Temple's bound with a proved gap for an 11-site piece of the triangular lattice in the Hubbard model

The sites, with one orbital each, lie on a triangular grid:

   1
 2   3   4   5   6
       7   8   9
    10  11

The 18 nearest-neighbour bonds are 1–2–3–4–5–6, 7–8–9, 10–11, 1–3, 3–7, 4–7, 4–8, 5–8, 5–9, 6–9, 7–10, 7–11 and 8–11. The Hamiltonian is H = −t Σ hᵢⱼ + U Σ nᵢ↑nᵢ↓, where hᵢⱼ = Σσ (c†ᵢσ cⱼσ + h.c.) hops along a bond. Here t = 1 and U = 2, so energies are in units of t.

With five electrons and total spin 1/2, this finite lattice model has 5,445 multiplets, with energies E₀ ≤ E₁ ≤ …. We bound E₀ from both sides, using only products of the Hamiltonian with vectors.

Bounds are rounded outwards: lower ones (including Temple's ρ) down, and upper ones (the mean energies) up. Differences and percentages come from the printed numbers.

Temple's inequality says that a state with mean energy m and variance σ² gives E₀ ≥ m − σ²/(ρ − m), provided that m < ρ ≤ E₁. It follows from ⟨(H − E₀)(H − ρ)⟩ ≥ 0. A Ritz value for E₁ is an upper bound, so it can't serve as ρ. But the repulsion is positive, so no level Eⱼ falls as U grows, and at U = 0 all are known. The one-electron levels are −3.7475, −2.2646, −1.8210, −0.6349, 0.1266, 0.7723, 1 (twice), 1.5909, 1.8280 and 2.1502. Listing their occupations from the lowest up, the free doublets begin:

level | occupations | energy
E₀ | 221 | −13.8452
E₁ | 212 | −13.4016
E₂ | 2201 | −12.6591
E₃–E₄ | 2111 | −12.2155
E₅ | 122 | −11.9187

The free E₁ gives ρ = −13.402, but at U = 2 the best trial state has m = −12.9047267, which is above it. So start from E₂ ≥ −12.660 and raise U in steps, with the start and the steps planned from the numerical low spectrum up to the final U. Eⱼ ≥ x means that at most j levels lie below x, so finding i of them in a window under x leaves at most j − i below the window, there and at all larger U. Residuals verify each value to 10⁻⁴ (0.04 s in all, without the planning).

U | known | eigenvalues found below that | conclusion
1.55 | E₂ ≥ −12.660 | −12.6667 | E₁ ≥ −12.667

So ρ = −12.667 is valid at U = 2. The trial states are Lanczos vectors grown from the free ground doublet, which has Σ⟨nᵢ↑nᵢ↓⟩ = 2×0.0364 + 0.0993 + 0.0293 + 0.0884 + 0.0311 + 0.0836 + 0.0631 + 0.0634 + 0.0132 + 0.0265 = 0.5707, and so m ≈ −13.8452 + 2×0.5707. The tridiagonal matrix begins with −12.70, −4.21, −2.61, −0.71, −2.72 on its diagonal and 1.25, 2.49, 5.18, 5.61 beside it. Lehmann's bound is Temple's for the vector of the same Krylov space that makes it highest. Widths are shares of the 0.201 that m gains in all.

Lanczos steps | m ≥ E₀ | σ² | ρ − m | Temple | width | Lehmann | width
0 | −12.704 | 1.56 | 0.037 | −54.9 | 20993% | −54.9 | 20993%
1 | −12.884 | 0.126 | 0.217 | −13.47 | 292% | −13.43 | 272%
2 | −12.897 | 0.0368 | 0.230 | −13.06 | 81% | −13.02 | 61%
3 | −12.901 | 0.0131 | 0.234 | −12.957 | 28% | −12.939 | 19%
4 | −12.903 | 0.00538 | 0.236 | −12.926 | 11% | −12.917 | 7.0%
6 | −12.9040 | 0.00138 | 0.2370 | −12.9099 | 2.9% | −12.9069 | 1.4%
8 | −12.90440 | 0.000634 | 0.23740 | −12.9071 | 1.3% | −12.90540 | 0.50%
10 | −12.90456 | 0.000370 | 0.23756 | −12.9062 | 0.82% | −12.90498 | 0.21%
12 | −12.9046766 | 0.0001791 | 0.2376766 | −12.90544 | 0.38% | −12.90486 | 0.091%
15 | −12.904719 | 0.000035 | 0.237719 | −12.90487 | 0.075% | −12.904764 | 0.022%
20 | −12.9047267 | 0.00000040 | 0.2377267 | −12.904729 | 0.0011% | −12.904728 | 0.00065%

Taking E₀ ≈ −12.9047267, after one step the upper bound is off by 0.021 and Temple's by 0.57. The inequality allows the admixed states to sit at ρ, 0.238 above E₀, while their typical excitation energy σ²/(m − E₀) is 0.126/0.021 ≈ 6.0. The numerical E₁ ≈ −12.495 in place of ρ would narrow Temple's last bracket by a factor of 1.72. Temple's last bound is −12.904729, and Lehmann's best gives −12.904728 ≤ E₀ ≤ −12.9047267. This doublet is nondegenerate, with the next at least 0.2377267 higher.